The N1–C2 spin correlation in 1,4-dihydropyrazine from density matrices under an energy cap

1,4-Dihydropyrazine, C₄H₆N₂, is the planar ring NH–CH–CH–NH–CH–CH, numbered 1 to 6 in that order. The ring atoms lie on a circle in the yz plane, with z pointing from its centre to N1 and numbers increasing from +z towards +y, and outside bonds are radial. Its bonds, and their symmetric copies, are N1–C2 = 1.41, C2–C3 = 1.35, N–H = 1.01 and C–H = 1.09 Å. Ĥ is the Coulomb Hamiltonian of 8 π electrons (36 more are frozen) in 6 orbitals: π₁² π₂² π₃² π₄² of Hartree–Fock (RHF) in cc-pVDZ, and the 2 virtual π combinations closest to the STO-3G space. Its rounded integrals define a finite-basis problem, not the continuum one. Energies are in mEh, with totals counted from E(RHF) = −263.808 Eh. The Fock levels are π₁ −551 (25% each on N1 and N4), π₂ −456 (42% each on N1 and N4), π₃ −362, π₄ −208 (25% each on N1 and N4), π₅ 277 and π₆ 390. Percentages are uncertified weights of orbitals on atoms and, below, of vectors in excitations i → a of the RHF determinant (only the largest are listed).

ψ is the lowest of 33 ¹Ag states (in D₂h), and A is the N1–C2 spin correlation, the scalar product of the π spins on the two atoms, averaged over its D₂h images. Operators are projected on these states. Atomic orbitals are the valence STO-3G functions, projected on the active orbitals and Löwdin-orthogonalized. Enclose ⟨A⟩ in ψ by semidefinite programs over the 117 elements of the one- and two-electron density matrices, given the electron number N, the spin S and an upper bound U on the energy. Bounds are rounded outwards. Widths are taken from the printed bounds; other table entries, intermediate steps and diagnostics use unrounded values.

On the ¹Ag states, verified factorizations give A₋ = −0.375 ≤ A ≤ A₊ = 0.125. Every state has ⟨O†O⟩ ≥ 0 for O ~ aa (D), a†a† (Q) and a†a (G), and ⟨O†O + OO†⟩ ≥ 0 for aaa (T1) and a†aa (T2). For O ~ a†a that keep its spin and spatial symmetry, the eigenstate ψ also obeys 2 Brillouin equations ⟨[Ĥ, O]⟩ = 0 (B) and, being the lowest, stability, ⟨[O†, [Ĥ, O]]⟩ ≥ 0 (St). So ⟨A⟩ lies between the extremes of A over all density matrices that pass these tests and have ⟨Ĥ⟩ ≤ U; no gap is needed. With U = −52.52, from full CI, verified dual solutions give these intervals, whose widths are in units of 0.00611, the distance from RHF's −0.02484 to the uncertified true −0.01873:
conditions | largest block | seconds | energy ≥ | ⟨A⟩ | width
D and occupations ≤ 2 | 8 | 0.17 | −2637 | [−1.876, 1.081] | 480
DQ | 8 | 0.24 | −90 | [−0.075, 0.005] | 13
DQG | 10 | 0.43 | −53.40 | [−0.027, −0.013] | 2.3
DQG + B | 10 | 0.45 | −53.40 | [−0.027, −0.013] | 2.3
DQG + T1 + T2 | 56 | 3.3 | −52.543 | [−0.0197, −0.0179] | 0.29
DQG + T1 + T2 + B | 56 | 3.2 | −52.543 | [−0.0195, −0.0180] | 0.25

B removes under 3% of the DQG width. It cannot raise the energy bound, since the relaxed set is closed under orbital rotations. T1 and T2 take the distance from that bound to U from 0.88 to 0.023, for which a square-root law predicts a width of 0.014×√(0.023/0.88) ≈ 0.0023; it is 0.0018. Keeping occupations between 0 and 2, DQG + B gives [−0.028, −0.013] without D, [−0.074, −0.005] without Q and [−0.072, 0.004] without G.

On states of this N and S, with the squares O†O sorted by O's spin, the DQG certificates read, with rounded multipliers, A + 0.027 ⪰ 0.00361(U − Ĥ) + squares, whose mean in ψ includes 41% from singlet G, 28% from singlet Q and 18% from triplet G; and −0.013 − A ⪰ 0.00313(U − Ĥ) + squares, whose mean in ψ includes 55% from singlet G, 22% from triplet G and 17% from singlet Q. DQG's extreme one-electron density matrices (uncertified) differ most in:
element | at the minimum | in ψ | at the maximum
π₂–π₆ | 0.030 | 0.004 | −0.008
π₆ | 0.057 | 0.061 | 0.072
π₄ | 1.945 | 1.944 | 1.935
π₃ | 1.939 | 1.936 | 1.931
The minimum has |⟨[Ĥ, O]⟩| = 26 for the rotation of π₂ into π₆, and a violated doublet T2 condition, led by a†(π₅) a(π₆) a(π₄). The maximum has |⟨[Ĥ, O]⟩| = 22 for the rotation of π₂ into π₆, and a violated doublet T2 condition, led by a†(π₃) a(π₄) a(π₆).

Looser caps give these intervals, beside the extremes over genuine states under the same cap:
cap U | all ¹Ag states (uncertified) | DQG | DQG + B | DQG + B + St
none | – | [−0.417, 0.151] | [−0.415, 0.151] | [−0.414, 0.151]
0 (RHF) | [−0.071, 0.013] | [−0.085, 0.017] | [−0.079, 0.015] | [−0.079, 0.014]
−50.8 (CISD) | [−0.027, −0.012] | [−0.032, −0.009] | [−0.031, −0.010] | [−0.031, −0.010]
−52.52 (full CI) | [−0.01917, −0.01830] | [−0.027, −0.013] | [−0.027, −0.013] | [−0.027, −0.013]

The RHF value, −0.02484, is first excluded by DQG + T1 + T2, and DQG + T1 + T2 + B proves that correlation in this space raises ⟨A⟩ by 0.0053 to 0.0069. ⟨A⟩ is negative, as DQG is the first to prove.